17 spin-polarized fermions on Haldane's sphere at 2l = 33 with dipolar repulsion

N = 17 spin-polarized fermions share the 34 orbitals of one Landau level on a sphere, a finite shell with l = 33/2. That is one flux quantum above the value 2l = 2 N − 2 of the composite-fermion liquid ν = 1/2 state. With n_m the number of pairs of angular momentum 2l − m (m odd), and Haldane's pseudopotentials V_m as coefficients,
H = 2.3833 n₁ + 0.312 n₃ + 0.1432 n₅ + 0.0887 n₇ + 0.0632 n₉ + 0.0489 n₁₁ + 0.04 n₁₃ + 0.034 n₁₅ + 0.0298 n₁₇ + 0.0268 n₁₉ + 0.0245 n₂₁ + 0.0228 n₂₃ + 0.0216 n₂₅ + 0.0207 n₂₇ + 0.0201 n₂₉ + 0.0197 n₃₁ + 0.0195 n₃₃.
These are the rounded values for 10/r³ in the n = 0 Landau level, with r the chord in magnetic lengths ℓ and radius √(33/2). There is no neutralizing background. Bound the ground-state energy E.

Bounds are rounded outwards (lower ones down, upper ones up), and the certificate's constant down. Gaps come from the printed numbers, and the shares of the excess are rounded to sum to 100%.

The 17 numbers n_m ≥ 0 sum to 136. Spread evenly over the pair states they give 48.19, the mean energy of all 2.3×10⁹ states. The occupations 1000011111100000001111111000001110 of the L_z orbitals give E ≤ 36.12. An unrestricted determinant (0.5 s) gives E ≤ 34.55. Gaps to the best upper bound are given as shares of the 13.64 gained below that mean.

Minimizing ⟨H⟩ over mean n_m, under conditions that every state obeys, bounds E from below. The rank-k density multipole has the square G_k = 17 + 2 Σ R_k(m) n_m ≥ 0, where the 6j symbol in R_k(m) = 34(−1)^m{33/2 33/2 33−m; 33/2 33/2 k} makes it a polynomial in x = (33 − m)(34 − m)/577.5 − 1: R₁ = x, R₂ = (1155 x² + 2 x − 385)/768.
With G₁ alone, the minimum 7.38 has n₉ ≈ 51.23 and n₁₁ ≈ 84.77, where R₁ ≈ 0.039, −0.124 and G₁ = 0. Dually, with rounded multipliers, every V_m ≥ 0.0597 + 0.0879 R₁, and Σ R_k n_m ≥ −8.5, so E ≥ 136·0.0597 − 8.5·0.0879 ≥ 7.37.
With G₁ and G₂ alone, the minimum 10.51 has n₅ ≈ 13.85, n₇ ≈ 88.87 and n₃₃ ≈ 33.28, where R₂ ≈ −0.252, −0.431, 1.000 and G₁ = G₂ = 0. Dually, again with rounded multipliers, every V_m ≥ 0.0956 + 0.1845 R₁ + 0.1084 R₂, so E ≥ 136·0.0956 − 8.5·0.2929 ≥ 10.51.
With G₁, …, G₃ alone, the minimum 14.38 has n₃ ≈ 14.53, n₅ ≈ 56.36, n₁₇ ≈ 11.01 and n₁₉ ≈ 54.11, where R₃ ≈ −0.346, −0.446, 0.426, 0.314 and G₁ = G₂ = G₃ = 0.
With G₁, …, G₄ alone, the minimum 16.29 has n₃ ≈ 32.68, n₅ ≈ 24.84, n₁₃ ≈ 12.08, n₁₅ ≈ 52.63 and n₃₃ ≈ 13.78, where R₄ ≈ −0.427, −0.139, 0.128, −0.122, 1.000 and G₁ = G₂ = G₃ = G₄ = 0.
Each row gives the bound, and the multipole that its minimum violates most, both from unrounded n_m.
conditions | E ≥ | gap | worst multipole | time
G_k, k ≤ 1 | 7.38 | 199% | G₂ = −115 | <1 ms
G_k, k ≤ 2 | 10.51 | 176% | G₃ = −116 | <1 ms
G_k, k ≤ 3 | 14.38 | 148% | G₄ = −65 | 1 ms
G_k, k ≤ 4 | 16.29 | 134% | G₅ = −49 | 1 ms
G_k, k ≤ 5 | 16.99 | 129% | G₁₃ = −25 | 2 ms
G_k, k ≤ 6 | 17.27 | 127% | G₂₃ = −28 | 3 ms
G_k, k ≤ 8 | 17.27 | 127% | G₂₃ = −28 | 3 ms
G_k, k ≤ 10 | 17.31 | 126% | G₂₃ = −19 | 4 ms
G_k, k ≤ 12 | 17.32 | 126% | G₁₃ = −22 | 5 ms
G_k, k ≤ 16 | 19.99 | 107% | G₂₇ = −3.3 | 10 ms
G_k, k ≤ 20 | 20.00 | 107% | G₂₇ = −2.9 | 20 ms
G_k, k ≤ 28 | 20.03 | 106% | G₃₁ = −0.35 | 30 ms
G_k, k ≤ 33 | 20.03 | 106% | all ≥ 0 | 30 ms

A rounded certificate for the full linear program subtracts
0.6385 G₁ + 0.7085 G₂ + 0.5504 G₃ + 0.3 G₄ + 0.0905 G₅ + 0.0204 G₁₁ + 0.1204 G₁₂ + 0.2121 G₁₃ + 0.2365 G₁₄ + 0.1923 G₁₅ + 0.0943 G₁₆ + 0.0033 G₂₅ + 0.014 G₂₇ + 0.001 G₃₁
from H, leaving the constant −54.09740 and pair energies ≥ 0.54493. So E ≥ 136·0.54493 − 54.09740 ≥ 20.01. The best trial state's excess of 14.54 over that sits, by unrounded values, in G₃ (18%), G₄ (15%), G₂ (14%), G₁₄ (10%), G₁₃ (10%) and G₁₅ (8%), with the other 25% in smaller terms. The unrounded certificate, which isn't printed, proves the stronger 20.03.

For cubic O, O†O + OO† has no three-body part, so it constrains the n_m too. Its positivity for O = a†a†a† (T1: 45 blocks up to 6×6, 60 ms) gives 24.55 (gap 73%). Adding O = a†a†a (T2: 49 blocks up to 17×17, 0.5 s) gives 27.58 (gap 51%). In all, 27.58 ≤ E ≤ 34.55, with the lower bound from the run with T2, whose own certificate isn't printed.

The mean n_m for m ≤ 19 at each optimum, and the structure factor from all the unrounded n_m (uncertified):
m | x | spread evenly | linear program | + T1, T2 | best trial
1 | 0.83 | 15.76 | 1.81 | 5.91 | 9.43
3 | 0.61 | 14.79 | 34.16 | 24.73 | 19.38
5 | 0.41 | 13.82 | 11.77 | 13.75 | 14.52
7 | 0.22 | 12.85 | 0.18 | 8.27 | 10.14
9 | 0.04 | 11.88 | 11.26 | 11.01 | 11.52
11 | −0.12 | 10.91 | 17.28 | 14.35 | 13.20
13 | −0.27 | 9.94 | 22.95 | 12.38 | 11.97
15 | −0.41 | 8.97 | 3.60 | 9.39 | 9.07
17 | −0.53 | 8.00 | 1.91 | 6.48 | 6.71
19 | −0.64 | 7.03 | 0 | 5.69 | 6.01
G_k/17 for k = 1, …, 12, linear program: 0, 0, 0, 0, 0, 0.34, 3.66, 2.09, 0.05, 1.32, 0, 0.
+ T1, T2: 0.00, 0.05, 0.11, 0.22, 0.38, 0.88, 2.03, 1.22, 0.85, 0.61, 0.45, 0.32.
Best trial: 0.06, 0.16, 0.28, 0.41, 0.55, 0.67, 1.49, 0.86, 0.66, 0.62, 0.54, 0.47.

Adding ⟨H⟩ ≤ 34.56 (just above the upper bound) and extremizing each quantity proves that every ground state has 5.90 ≤ ⟨n₁⟩ ≤ 9.91, 12.84 ≤ ⟨n₃⟩ ≤ 25.41, 2.36 ≤ ⟨G₇⟩ ≤ 41.85 and G₁ ≤ 11.9. As L(L + 1) = 288.75 G₁, its angular momentum is L ≤ 115/2, out of a possible 289/2.